Sums of squares for a spin-½ chain with XZX, XZ and ZX terms

Each site n ∈ ℤ has a spin ½, with Pauli matrices Xₙ, Yₙ, Zₙ, and

H = Σₙ [−XₙZₙ₊₁Xₙ₊₂ − XₙZₙ₊₁ − ZₙXₙ₊₁].

Bound the ground-state energy per site, e, by writing H as a constant plus squares.

Bounds are rounded outwards (lower ones down, upper ones up), but values after ≈ are rounded to the nearest. Gaps come from the printed numbers.

Term by term, e ≥ −3. Anticommuting terms do better, with a term shared among its translates where that helps: (−0.5X₁Z₂ − 0.5X₂Z₃)² = 0.5 and (−X₁Z₂X₃ − Z₃X₄)² = 2, so e ≥ −√0.5 − √2 ≥ −2.122.

A square A†A has a nonnegative mean, and a Pauli string's lies in [−1, 1]. Write ≃ for equality once summed over translates.
A = 6 − X₃ − 3X₁Z₂ − 2X₂Z₃ − 3X₂Z₃X₄ has A†A = 59 − 12X₃ + 12X₄ − 36X₁Z₂ − 24X₂Z₃ + 6X₁Z₂X₃ − 36X₂Z₃X₄ ≃ 59 − 60X₁Z₂ − 30X₁Z₂X₃.
B = 6 − X₂ − 2Z₂X₃ − 3Z₃X₄ − 3X₁Z₂X₃ has B†B = 59 + 12X₁ − 12X₂ − 24Z₂X₃ − 36Z₃X₄ − 36X₁Z₂X₃ + 6X₂Z₃X₄ ≃ 59 − 60Z₁X₂ − 30X₁Z₂X₃.
The summand of H is then ≃ (1/60) A†A + (1/60) B†B − 59/30, so e ≥ −59/30 ≈ −1.9667.

Matrix-product states of bond dimension χ give e ≤ −1.8938 (χ = 2) and −1.89485 (χ = 4 to 32). From its unrounded means, the best has ⟨A†A⟩ = 2.154 and ⟨B†B⟩ = 2.154. With their weights these contribute 0.0359 + 0.0359 = 0.0718, which up to rounding is its excess over −59/30. The best product state found has −1.50000, which puts the correlation energy at about 0.39485. Gaps to −1.89485 below are fractions of that.

A semidefinite program finds the best squares built from all strings, of limited length, in a window of sites, with leftover terms of H bounded by their size:

most factors | most sites spanned | window | strings | e ≥ | gap | time
1 | 1 | 4 | 13 | −3 | 280% | 0.02 s
1 | 1 | 12 | 37 | −3 | 280% | 0.03 s
2 | 2 | 4 | 40 | −1.917 | 5.6% | 0.04 s
2 | 2 | 10 | 112 | −1.9040 | 2.3% | 0.4 s
2 | 3 | 6 | 100 | −1.89582 | 0.25% | 0.2 s
3 | 3 | 4 | 112 | −1.906 | 2.8% | 0.2 s
3 | 3 | 6 | 208 | −1.89574 | 0.23% | 2 s
2 | 3 | 10 | 184 | −1.89513 | 0.071% | 2 s

So −1.89513 ≤ e ≤ −1.89485. The lower bound comes from the row (2, 3, 10), by a separate certificate that is not printed. The row (2, 3, 6) falls from −1.89582 to −1.8963 when the squares may not use Xₙ anywhere, −1.8962 without XₙXₙ₊₂, −1.8962 without Zₙ, −1.8961 without XₙYₙ₊₁, −1.8961 without YₙXₙ₊₁, −1.8960 without ZₙXₙ₊₁, −1.8960 without XₙZₙ₊₁ and −1.89586 without XₙXₙ₊₁. Other strings, which it uses no more than these, were not tested.

uncertified mean | best row's optimum | trial state
XₙZₙ₊₁Xₙ₊₂ | 0.725 | 0.726
XₙZₙ₊₁ | 0.585 | 0.585
ZₙXₙ₊₁ | 0.585 | 0.585